Weighted cluster bounds for the Kondo lattice model on the tetragonal lattice at n = 1

Spin-½ electrons move on an infinite three-dimensional lattice. Each site i also has a localized spin ½, labelled i′. The bond vectors, in the lattice basis, are of two types:
  α (in the layers): (1,0,0), (0,1,0), with t = 1
  β (between layers): (0,0,1), with t = 0.7
Each site has six bonds.

  H = −Σ_bonds t T_ij + Σ_sites J_K S_i·S_i′,

with T_ij = Σ_σ (c†_iσ c_jσ + h.c.) and S_i the spin at i. Here J_K = 6. There is n = 1 electron per site, and e is the ground-state energy per site. How well do clusters of 2 to 6 sites, and stars, bound e from below?

Bounds are rounded outwards (lower ones down, upper ones up), and levels are rounded down unless marked “about”. Gaps and percentages come from the printed numbers.

Single bonds. Sharing each site's terms equally among its bonds writes H as a sum of two-site operators h.
  α, 2 per cell: h = −T_12 + (S_1·S_1′ + S_2·S_2′). With N = 0 to 4 electrons the lowest levels are 0, −0.25 − 0.5√7 ≥ −1.5729, −2.3074, −0.25 − 0.5√7 ≥ −1.5729 and 0.
  β, 1 per cell: h = −0.7 T_12 + (S_1·S_1′ + S_2·S_2′). The levels are 0, −0.25 − 0.1√109 ≥ −1.2941, −1.8859, −0.25 − 0.1√109 ≥ −1.2941 and 0.
The minima add, so e ≥ 2 × (−2.3074) − 1.8859 = −6.5007.

Stars. Give each site its own terms and half of each of its bonds. Its neighbours then enter through a single orbital 2, with hopping ½√(Σt²).
  Σt² = 4 × 1² + 2 × 0.7², so h = −√1.245 T_12 + 6 S_1·S_1′, with lowest levels 0, −2.25 − 1.45√3 ≥ −4.7615, −4.7963, −2.25 − 1.45√3 ≥ −4.7615 and 0 for N = 0 to 4.
So e ≥ −4.7963.

Upper bounds come from trial states. Uncorrelated sites, filled at random so as to minimize just the on-site terms, have energy −4.5. A Fermi sea among frozen local spins (hardly any net spin) gives e ≤ −2.5013. Separate rods holding 1/2 of the bonds, in matrix-product states of bond dimension 50, give e ≤ −4.6674. A gap is the distance from a lower bound to −4.6674, relative to the energy −4.5 + 4.6674 = 0.1674 gained over the uncorrelated sites.

Anderson's clusters. Averaging a ground state over the lattice's symmetries keeps its energy and gives equivalent terms equal means. So if a cluster operator h has the same total coefficient, for each type of term, as one cell of H, then e = ⟨h⟩, which is at least the lowest level λ of h over all sectors of particle number and Sᶻ. Particle–hole symmetry makes a chemical potential unnecessary. A cluster's means refer to the lowest state of h, or to a mixture if there are several. The table gives the lower bound on e when each total is shared equally, and when the shares are optimized. Sites are named by position, so 100 is the site at (1,0,0).
row | sites | shape | bonds | largest sector | equal weights | optimized | gap | seconds
(a) | 000 001 010 | path | 1α 1β | 56 | −6.2470 | −5.6717 | 600% | <0.1
(b) | 000 001 010 011 | 4-ring | 2α 2β | 346 | −5.6147 | −5.6147 | 566% | <0.1
(c) | 000 001 010 100 | star | 2α 1β | 346 | −5.6685 | −5.1137 | 267% | 0.2
(d) | 000 001 010 100 110 | 4-ring, one dangling site | 4α 1β | 2252 | −5.3600 | −5.0980 | 257% | 1
(e) | 001 010 011 021 111 | star | 3α 1β | 2252 | −5.5314 | −4.9384 | 162% | 1
(f) | 011 101 110 111 121 211 | star | 4α 1β | 15184 | −5.4932 | −4.8528 | 111% | 47
With equal weights (f) loses to some smaller cluster. Optimized, (c) with 4 sites beats every equal-weight row. At equal size, optimized (c) beats (b) and (e) beats (d) despite having fewer bonds. No row reaches the star bound.

Number the sites as listed, from 1. Row (a) has bonds α 13, β 12. Its optimized weights round to
  h = −2 T_13 − 0.7 T_12 + 5.55 S_1·S_1′ + 0.45 S_3·S_3′.
With 0, 1, 2, … electrons the lowest levels are about 0.00, −5.05, −5.669, −5.672, −5.669, −5.05, 0.00. The proved minimum gives e ≥ −5.6717.

Row (c) has bonds α 13 14, β 12. Its optimized weights round to
  h = −2(T_13 + T_14)/2 − 0.7 T_12 + 5.84 S_1·S_1′ + 0.16(S_3·S_3′ + S_4·S_4′)/2.
The levels are about 0.00, −4.89, −5.06, −5.111, −5.114, −5.111, −5.06, −4.89, 0.00. The proved minimum gives e ≥ −5.1137.

Row (d) has bonds α 13 14 35 45, β 12. Its optimized weights round to
  h = −1.89(T_13 + T_14)/2 − 0.11(T_35 + T_45)/2 − 0.7 T_12 + 5.57 S_1·S_1′ + 0.35(S_3·S_3′ + S_4·S_4′)/2 + 0.08 S_5·S_5′.
The levels are about 0.00, −4.67, −4.90, −5.04, −5.093, −5.098, −5.093, −5.04, −4.90, −4.67, 0.00. The proved minimum gives e ≥ −5.0981. A separate certificate, not shown, has less rounded coefficients, and its own minimum over all particle numbers gives −5.0980.

Row (e) has bonds α 13 34 35, β 23. In its certificate, h is the sum over rows of the coefficient times the average of the operators.
operators | equal share | mean at equal shares (uncertified) | optimized coefficient, rounded
S_i·S_i′, total 6:
  S_1·S_1′, S_4·S_4′, S_5·S_5′ | 3/5 | −0.65 | 0.08
  S_2·S_2′ | 1/5 | −0.64 | 0.04
  S_3·S_3′ | 1/5 | −0.39 | 5.88
The terms that leave no choice add −2(T_13 + T_34 + T_35)/3 − 0.7 T_23.
The levels are about 0.00, −4.79, −4.88, −4.902, −4.920, −4.938, −4.920, −4.902, −4.88, −4.79, 0.00. The proved minimum gives e ≥ −4.9384. Equal weights let ⟨S_3·S_3′⟩ exceed ⟨S_1·S_1′⟩ by 0.26, and the optimum brings both to about −0.66.

Reweighting (e) gains 0.5930, or 69% of its gap at equal weights.

The gap 0.2710 of (e) splits among the terms of H by the difference of their uncertified means:
term | coefficient per site | mean in the bound | in the best trial state | part of the gap
T_ij on α bonds | −2 | 0.3480 | 0.1680 | 0.360
T_ij on β bonds | −0.7 | 0.3642 | 0.0000 | 0.255
S_i·S_i′ | 6 | −0.6646 | −0.7219 | −0.344

Result: −4.7963 ≤ e ≤ −4.6674, a gap of 77%. The lower bound comes from the stars, as worked above.